Local energies for two electrons on a graph of seven sites and 14 bonds

The bonds ⟨ij⟩ are 1–2, 1–3, 1–4, 2–3, 2–4, 2–5, 3–4, 3–5, 3–6, 3–7, 4–5, 4–6, 4–7, 5–7. An up and a down electron hop with amplitude −t, and have energy U on the same site and V on bonded sites. Enclose the lowest eigenvalue E₀ for
  (a) t = 1 on 2–3, 2–4, 3–5, 4–5 and 2 elsewhere; U = 8; V = 1
  (b) t = 1 on 2–5, 2 on 1–2, 5–7 and 3 elsewhere; U = 2; V = 1

Bounds are rounded outwards (lower ones down, upper ones up). Percentages come from the rounded numbers as printed.

(a) Let ψ depend on the particles' sites, in the order named. No off-diagonal element is positive, so by Perron–Frobenius some ground state is nonnegative and has every symmetry. Up to the site permutations (3 4) and (1 7)(2 5), and exchanging the electrons, the amplitudes (with their weights) are ψ₁ on [1,1] (2), ψ₂ on [1,2] (4), ψ₃ on [1,3] (8), ψ₄ on [1,5] (4), ψ₅ on [1,6] (4), ψ₆ on [1,7] (2), ψ₇ on [2,2] (2), ψ₈ on [2,3] (8), ψ₉ on [2,5] (2), ψ₁₀ on [2,6] (4), ψ₁₁ on [3,3] (2), ψ₁₂ on [3,4] (2), ψ₁₃ on [3,6] (4), ψ₁₄ on [6,6] (1). The weight w counts the configurations that share an amplitude. H is symmetric for the squared norm Σ wψ², and ⟨H⟩ = Σ wψ(Hψ)/Σ wψ². On the amplitudes, H acts as
  (Hψ)₁ = 8ψ₁ − 4ψ₂ − 8ψ₃
  (Hψ)₂ = −2ψ₁ + ψ₂ − 2ψ₃ − 2ψ₄ − 2ψ₇ − 4ψ₈
  (Hψ)₃ = −2ψ₁ − ψ₂ − ψ₃ − ψ₄ − 2ψ₅ − 2ψ₆ − 2ψ₈ − 2ψ₁₁ − 2ψ₁₂
  (Hψ)₄ = −2ψ₂ − 2ψ₃ − 2ψ₆ − 4ψ₈ − 2ψ₉
  (Hψ)₅ = −4ψ₃ − 2ψ₁₀ − 4ψ₁₃
  (Hψ)₆ = −8ψ₃ − 4ψ₄
  (Hψ)₇ = −4ψ₂ + 8ψ₇ − 4ψ₈ − 4ψ₉
  (Hψ)₈ = −2ψ₂ − 2ψ₃ − 2ψ₄ − ψ₇ − 3ψ₈ − ψ₉ − 2ψ₁₀ − ψ₁₁ − ψ₁₂
  (Hψ)₉ = −4ψ₄ − 4ψ₇ − 4ψ₈ + ψ₉
  (Hψ)₁₀ = −2ψ₅ − 4ψ₈ − 2ψ₁₀ − 2ψ₁₃
  (Hψ)₁₁ = −8ψ₃ − 4ψ₈ + 8ψ₁₁ − 4ψ₁₂ − 4ψ₁₃
  (Hψ)₁₂ = −8ψ₃ − 4ψ₈ − 4ψ₁₁ + ψ₁₂ − 4ψ₁₃
  (Hψ)₁₃ = −4ψ₅ − 2ψ₁₀ − 2ψ₁₁ − 2ψ₁₂ − ψ₁₃ − 2ψ₁₄
  (Hψ)₁₄ = −8ψ₁₃ + 8ψ₁₄
The row sums are −4, −11, −15, −12, −10, −12, −4, −15, −11, −10, −12, −19, −13, 0, so E₀ ≥ −19 (Gershgorin).

For any positive ψ, the lowest level is a weighted average of the entry-by-entry ratios Hψ/ψ, as the overlap of ψ with that nonnegative ground state shows. So the least ratio is a lower bound (Barta), while ⟨H⟩ is an upper bound. ψ = (2, 3, 4, 4, 3, 4, 2, 4, 3, 3, 4, 6, 4, 2) gives Hψ = (−28, −37, −57, −44, −38, −48, −24, −55, −37, −36, −56, −74, −46, −16), with ratios of about −14, −12.33, −14.25, −11, −12.67, −12, −12, −13.75, −12.33, −12, −14, −12.33, −11.5, −8. The least gives E₀ ≥ −57/4 = −14.25, and ⟨H⟩ = (−112 − 444 − 1824 − 704 − 456 − 384 − 96 − 1760 − 222 − 432 − 448 − 888 − 736 − 32)/(8 + 36 + 128 + 64 + 36 + 32 + 8 + 128 + 18 + 36 + 32 + 72 + 64 + 4) = −1423/111 ≤ −12.8198.

ψ = (7, 9, 14, 11, 9, 12, 6, 13, 9, 8, 13, 18, 10, 4) gives Hψ = (−92, −119, −178, −140, −112, −156, −76, −169, −111, −106, −172, −238, −132, −48), with ratios of about −13.14, −13.22, −12.71, −12.73, −12.44, −13, −12.67, −13, −12.33, −13.25, −13.23, −13.22, −13.2, −12. The least gives E₀ ≥ −53/4 = −13.25, and ⟨H⟩ = (−1288 − 4284 − 19936 − 6160 − 4032 − 3744 − 912 − 17576 − 1998 − 3392 − 4472 − 8568 − 5280 − 192)/(98 + 324 + 1568 + 484 + 324 + 288 + 72 + 1352 + 162 + 256 + 338 + 648 + 400 + 16) ≤ −12.9279.

Hence −13.25 ≤ E₀ ≤ −12.9279, a gap of 2.5% of the trial energy's depth below the best unsymmetrized configuration (at 0). Numerically (uncertified) E₀ ≈ −12.9330, so the lower bound has 98% of the slack.

(b) Now
  (Hψ)₁ = 2ψ₁ − 4ψ₂ − 12ψ₃
  (Hψ)₂ = −2ψ₁ + ψ₂ − 6ψ₃ − ψ₄ − 2ψ₇ − 6ψ₈
  (Hψ)₃ = −3ψ₁ − 3ψ₂ − 2ψ₃ − 3ψ₄ − 3ψ₅ − 3ψ₆ − 2ψ₈ − 3ψ₁₁ − 3ψ₁₂
  (Hψ)₄ = −ψ₂ − 6ψ₃ − 2ψ₆ − 6ψ₈ − 2ψ₉
  (Hψ)₅ = −6ψ₃ − 2ψ₁₀ − 6ψ₁₃
  (Hψ)₆ = −12ψ₃ − 4ψ₄
  (Hψ)₇ = −4ψ₂ + 2ψ₇ − 12ψ₈ − 2ψ₉
  (Hψ)₈ = −3ψ₂ − 2ψ₃ − 3ψ₄ − 3ψ₇ − 3ψ₈ − 3ψ₉ − 3ψ₁₀ − 3ψ₁₁ − 3ψ₁₂
  (Hψ)₉ = −4ψ₄ − 2ψ₇ − 12ψ₈ + ψ₉
  (Hψ)₁₀ = −2ψ₅ − 6ψ₈ − ψ₁₀ − 6ψ₁₃
  (Hψ)₁₁ = −12ψ₃ − 12ψ₈ + 2ψ₁₁ − 6ψ₁₂ − 6ψ₁₃
  (Hψ)₁₂ = −12ψ₃ − 12ψ₈ − 6ψ₁₁ + ψ₁₂ − 6ψ₁₃
  (Hψ)₁₃ = −6ψ₅ − 6ψ₁₀ − 3ψ₁₁ − 3ψ₁₂ − 2ψ₁₃ − 3ψ₁₄
  (Hψ)₁₄ = −12ψ₁₃ + 2ψ₁₄
The row sums are −14, −16, −25, −17, −14, −16, −16, −26, −17, −15, −34, −35, −23, −10, so E₀ ≥ −35.

ψ = (3, 3, 4, 3, 2, 3, 3, 4, 3, 2, 6, 6, 3, 2) gives Hψ = (−54, −60, −94, −63, −46, −60, −60, −98, −63, −48, −138, −144, −72, −32), with ratios −18, −20, −23.5, −21, −23, −20, −20, −24.5, −21, −24, −23, −24, −24, −16. The least gives E₀ ≥ −49/2 = −24.5, and ⟨H⟩ = (−324 − 720 − 3008 − 756 − 368 − 360 − 360 − 3136 − 378 − 384 − 1656 − 1728 − 864 − 64)/(18 + 36 + 128 + 36 + 16 + 18 + 18 + 128 + 18 + 16 + 72 + 72 + 36 + 4) = −7053/308 ≤ −22.8993.

ψ = (7, 8, 12, 9, 7, 8, 9, 13, 9, 7, 19, 20, 10, 5) gives Hψ = (−162, −183, −284, −192, −146, −180, −188, −306, −201, −159, −442, −454, −236, −110), with ratios of about −23.14, −22.875, −23.67, −21.33, −20.86, −22.5, −20.89, −23.54, −22.33, −22.71, −23.26, −22.7, −23.6, −22. The least gives E₀ ≥ −71/3 ≥ −23.6667, and ⟨H⟩ = (−2268 − 5856 − 27264 − 6912 − 4088 − 2880 − 3384 − 31824 − 3618 − 4452 − 16796 − 18160 − 9440 − 550)/(98 + 256 + 1152 + 324 + 196 + 128 + 162 + 1352 + 162 + 196 + 722 + 800 + 400 + 25) ≤ −23.0189.

Hence −23.6667 ≤ E₀ ≤ −23.0189, a gap of 2.8% of the trial energy's depth below the best unsymmetrized configuration (at 0). Numerically E₀ ≈ −23.0419, so the lower bound has 96% of the slack.